Enclosing the natural occupation numbers of 3-cyanofuran

3-Cyanofuran, C₅H₃NO, is the planar ring O–CH–C(CN)–CH–CH, numbered 1 to 5 in that order, with C6–N7 on C3. The ring atoms lie on a circle in the yz plane, with z pointing from its centre to O1 and numbers increasing from +z towards +y, and outside bonds are radial. It has O1–C2 = 1.33, C2–C3 = 1.38, C3–C4 = 1.44, C4–C5 = 1.37, C5–O1 = 1.35, C3–C6 = 1.42, C6–N7 = 1.16 and C–H = 1.09 Å. Ĥ is the Coulomb Hamiltonian of 8 π electrons (40 more are frozen) in 7 orbitals: π₁² π₂² π₃² π₄² of Hartree–Fock (RHF) in cc-pVDZ, and the 3 virtual π combinations closest to the STO-3G space. Its rounded integrals define a finite-basis problem, not the continuum one. Energies are in mEh, with totals counted from E(RHF) = −320.377 Eh. The Fock levels are π₁ −676 (61% on O1), π₂ −514 (40% on C6), π₃ −408 (34% on C4), π₄ −346 (32% each on C2 and C5), π₅ 191 (43% on C2), π₆ 261 and π₇ 426 (35% on C6). Percentages are uncertified weights of orbitals on atoms and, below, of vectors in excitations i → a of the RHF determinant (only the largest are listed).

ψ is the lowest of 490 ¹A′ states (in Cs), and n₁ ≥ … ≥ n₇ are the eigenvalues of its spin-summed one-electron density matrix. Given sharp floors L under its energy and β under the next level, bound them from the energies E and occupations of trial states φ: the normalized Møller–Plesset wavefunctions through a given order. Bounds are rounded outwards. Widths are taken from the printed bounds; other table entries, intermediate steps and diagnostics use unrounded values.

As an exception, sums of occupations come from their rounded bounds. The margin (±) from Weyl's inequality is rounded up.

The second ¹A′ level (30% π₃ → π₅), rounded down, is β = 227. A verified Cholesky factorization of Ĥ − β plus a rank-one term proves that only ψ lies below it (this step needs the whole matrix, and is not timed below). A converged Temple bound gives L ≈ −75.305. By Eckart, the angle between φ and ψ has sin²θ ≤ (E − L)/(β − L). Half of any orbital's occupation is a probability, sin²α, and no measurement separates two states by more than their angle, so α moves by at most θ. By min–max this holds for each n_k.

Order 2 lies 3.4989 above L, so θ ≤ arcsin √(3.4989/302.305) ≈ 0.1078. Its n₅ = 0.0501 has α = 0.1590, so ψ's lies between 2 sin²(0.1590 − θ) and 2 sin²(0.1590 + θ), in [0.005, 0.139]. Its n₄ = 1.9513 has α = 1.4141, so ψ's lies between 2 sin²(1.4141 − θ) and 2 sin²(1.4141 + θ), in [1.863, 1.996]. Weyl's inequality with the trace distance gives only n₅ = 0.0501 ± 0.216, which does not even prove it positive. The last column divides by the uncertified true n₅ = 0.0774.
φ | dimension | ms to find φ | E − L | θ ≤ | true θ (uncertified) | n₄ of φ | of ψ | n₅ of φ | of ψ | width/n₅
RHF | 1 | <0.1 | 75.3 | 0.523 | 0.30 | 2 | [1.501, 2] | 0 | [0, 0.499] | 6.4
order 1 | 91 | 0.2 | 14.6 | 0.222 | 0.14 | 1.9753 | [1.786, 2] | 0.0264 | [0, 0.219] | 2.8
order 2 | 420 | 0.3 | 3.50 | 0.108 | 0.070 | 1.9513 | [1.863, 1.996] | 0.0501 | [0.005, 0.139] | 1.7
order 3 | 490 | 0.3 | 0.917 | 0.0551 | 0.035 | 1.9376 | [1.893, 1.971] | 0.0638 | [0.030, 0.109] | 1.0
order 4 | 490 | 0.4 | 0.248 | 0.0287 | 0.018 | 1.9306 | [1.908, 1.951] | 0.0708 | [0.051, 0.094] | 0.56
order 6 | 490 | 0.5 | 0.0176 | 0.00763 | 0.0047 | 1.9257 | [1.919, 1.932] | 0.0760 | [0.070, 0.082] | 0.16
order 8 | 490 | 0.6 | 0.00114 | 0.00195 | 0.0012 | 1.9246 | [1.9230, 1.9261] | 0.0771 | [0.0756, 0.0787] | 0.040

With order 8's θ ≤ 0.00195:
occupation | φ's natural orbital | in φ | α | in ψ
n₁ | 87% π₁ | 1.9919 | 1.5070 | [1.99137, 1.99237]
n₂ | 67% π₂ | 1.9602 | 1.4293 | [1.9591, 1.9614]
n₃ | 71% π₃ | 1.9423 | 1.4001 | [1.9409, 1.9436]
n₄ | 97% π₄ | 1.9246 | 1.3753 | [1.9230, 1.9261]
n₅ | 99% π₅ | 0.0771 | 0.1976 | [0.0756, 0.0787]
n₆ | 99% π₆ | 0.0634 | 0.1791 | [0.0620, 0.0649]
n₇ | 98% π₇ | 0.0405 | 0.1428 | [0.0394, 0.0417]

The weak occupations, from n₅ on, add up to [0.1770, 0.1853], while 8 less the others gives [0.1765, 0.1857]. Between 0.02 and 1.98, a common rule for choosing active orbitals, lie n₂ to n₇, and provably no others. Lowering L by 0.1 would widen n₅ to [0.063, 0.092], by 1 to [0.039, 0.128] and by 10 to [0.0006, 0.2718].